Temple and Lehmann bounds for a Song–Lin-type potential for bottomonium in the s wave

In the continuum in three dimensions, H = −0.2∇² + V(r), in GeV and GeV⁻¹, for two quarks of mass 5, with V(r) = −0.9/√r + 0.5√r. Bound the lowest level E with ℓ = 0, using N-term polynomials in r times r e^(−1.25r) or in r² times r e^(−0.6r²) as reduced radial functions. Errors are relative to the kinetic energy.

Bounds are rounded outwards (lower ones down, upper ones up), and Temple's parameter ρ is rounded down. Errors and the gap come from the printed numbers.

Temple's bound, E ≥ ⟨H⟩ − σ²/(ρ − ⟨H⟩) with σ² = ⟨H²⟩ − ⟨H⟩², follows from (H − E)(H − ρ) ≥ 0. It needs a ρ above ⟨H⟩ and no higher than the rest of this sector's spectrum. Interval arithmetic shows V ≥ 0.5718 − 1.042/r. That Coulomb potential, a constant plus 0.2[−b/r] with b = 5.21, adds 0.2[−b²/(2n + 2)²] to that constant for n nodes. It therefore has its second level at 0.5718 + 0.2[−(5.21/4)²] ≈ 0.2325, so take ρ = 0.23. For reference, node counting gives −0.12984262 < E < −0.12984261, with a kinetic energy near 0.370. The tables give the N-term Ritz upper bound, that state's variance and Temple bound, and Lehmann's lower bound. Brackets give errors from the middle of the node count's interval.

For u = r e^(−1.25r), Hu/u = 0.5/r − 0.9/√r − 0.3125 + 0.5√r. ⟨1/r⟩ = 5/4 = 1.25, ⟨1/√r⟩ = 3√10 √π/16 ≈ 1.050936 and ⟨√r⟩ = 3√10 √π/16 ≈ 1.050936, so ⟨H⟩ ≈ −0.107874. The square is 0.25/r² − 0.9/r^(3/2) + 0.4975/r + 1.0625/√r − 0.80234375 − 0.3125√r + 0.25r, so ⟨H²⟩ ≈ 0.781250 − 1.576404 + 0.621875 + 1.116619 − 0.802344 − 0.328417 + 0.300000 ≈ 0.11258 and σ² ≈ 0.10094. Temple subtracts 0.10094/0.33787 ≈ 0.2988.
With u normalized and ru added, the matrices of 1, H and H² are S ≈ [[1, 1.2], [1.2, 1.92]], H ≈ [[−0.107874, −0.0851872], [−0.0851872, 0.2]] and G ≈ [[0.112579, −0.0641327], [−0.0641327, 0.307425]]. From the unrounded entries, Ritz's equation is λ² − 0.411105λ − 0.0600661 ≈ 0. Lehmann's bound, the best Temple bound in the span, is the root below ρ of det(G − ρH − λ(H − ρS)), here λ² − 3.14786λ − 0.694993 ≈ 0.
N | Ritz | its σ² | its Temple bound | Lehmann
1 | −0.107 (6.2%) | 0.101 | −0.407 (75%) | −0.407 (75%)
2 | −0.114 (4.3%) | 0.1689 | −0.605 (128%) | −0.208 (21%)
3 | −0.1235 (1.7%) | 0.0604 | −0.295 (45%) | −0.156 (7.1%)
4 | −0.12893 (0.25%) | 0.0107 | −0.159 (7.9%) | −0.1367 (1.9%)
6 | −0.1298399 (0.00073%) | 0.000731 | −0.1319 (0.56%) | −0.1311 (0.34%)
8 | −0.1298402 (0.00065%) | 0.000799 | −0.1321 (0.61%) | −0.13080 (0.26%)
At N = 8 (80 ms), the Ritz state's innermost 1% of probability carries 99% of σ², and its outermost 1% carries under 1%. The node count's ρ = 0.43 would take Lehmann's bound to −0.13002 (0.048%).

For u = r e^(−0.6r²), Hu/u = −0.9/√r + 0.72 + 0.5√r − 0.288r². ⟨1/√r⟩ ≈ 1.0704625, ⟨√r⟩ ≈ 0.99084291 and ⟨r²⟩ = 5/4 = 1.25, so ⟨H⟩ ≈ −0.107995. The square is 0.81/r − 1.296/√r − 0.3816 + 0.72√r + 0.25r + 0.5184r^(3/2) − 0.41472r² − 0.288r^(5/2) + 0.082944r⁴, so ⟨H²⟩ ≈ 1.001223 − 1.387319 − 0.381600 + 0.713407 + 0.257516 + 0.578050 − 0.518400 − 0.416154 + 0.216000 ≈ 0.06272 and σ² ≈ 0.05106. Temple subtracts 0.05106/0.3380 ≈ 0.1511.
Adding r²u gives S ≈ [[1, 1.25], [1.25, 2.60417]], H ≈ [[−0.107995, −0.131069], [−0.131069, 0.461533]] and G ≈ [[0.0627221, 0.065731], [0.065731, 0.552777]]. From the unrounded entries, Ritz's equation is λ² − 0.487650λ − 0.0643413 ≈ 0. Lehmann's is λ² − 0.642539λ − 0.232343 ≈ 0.
N | Ritz | its σ² | its Temple bound | Lehmann
1 | −0.1079 (5.9%) | 0.0511 | −0.260 (35%) | −0.260 (35%)
2 | −0.108 (5.9%) | 0.0512 | −0.260 (35%) | −0.259 (35%)
3 | −0.1240 (1.6%) | 0.0305 | −0.211 (22%) | −0.198 (18%)
4 | −0.1249 (1.3%) | 0.0281 | −0.205 (20%) | −0.196 (18%)
6 | −0.1277 (0.58%) | 0.0196 | −0.183 (14%) | −0.177 (13%)
8 | −0.1286 (0.34%) | 0.0151 | −0.171 (11%) | −0.167 (10%)
At N = 8 (80 ms), the Ritz state's innermost 1% of probability carries 66% of σ², and its outermost 1% carries 2%.

With ρ = 0.23, the tables give at best −0.13080 ≤ E ≤ −0.1298402, a gap of 0.26%.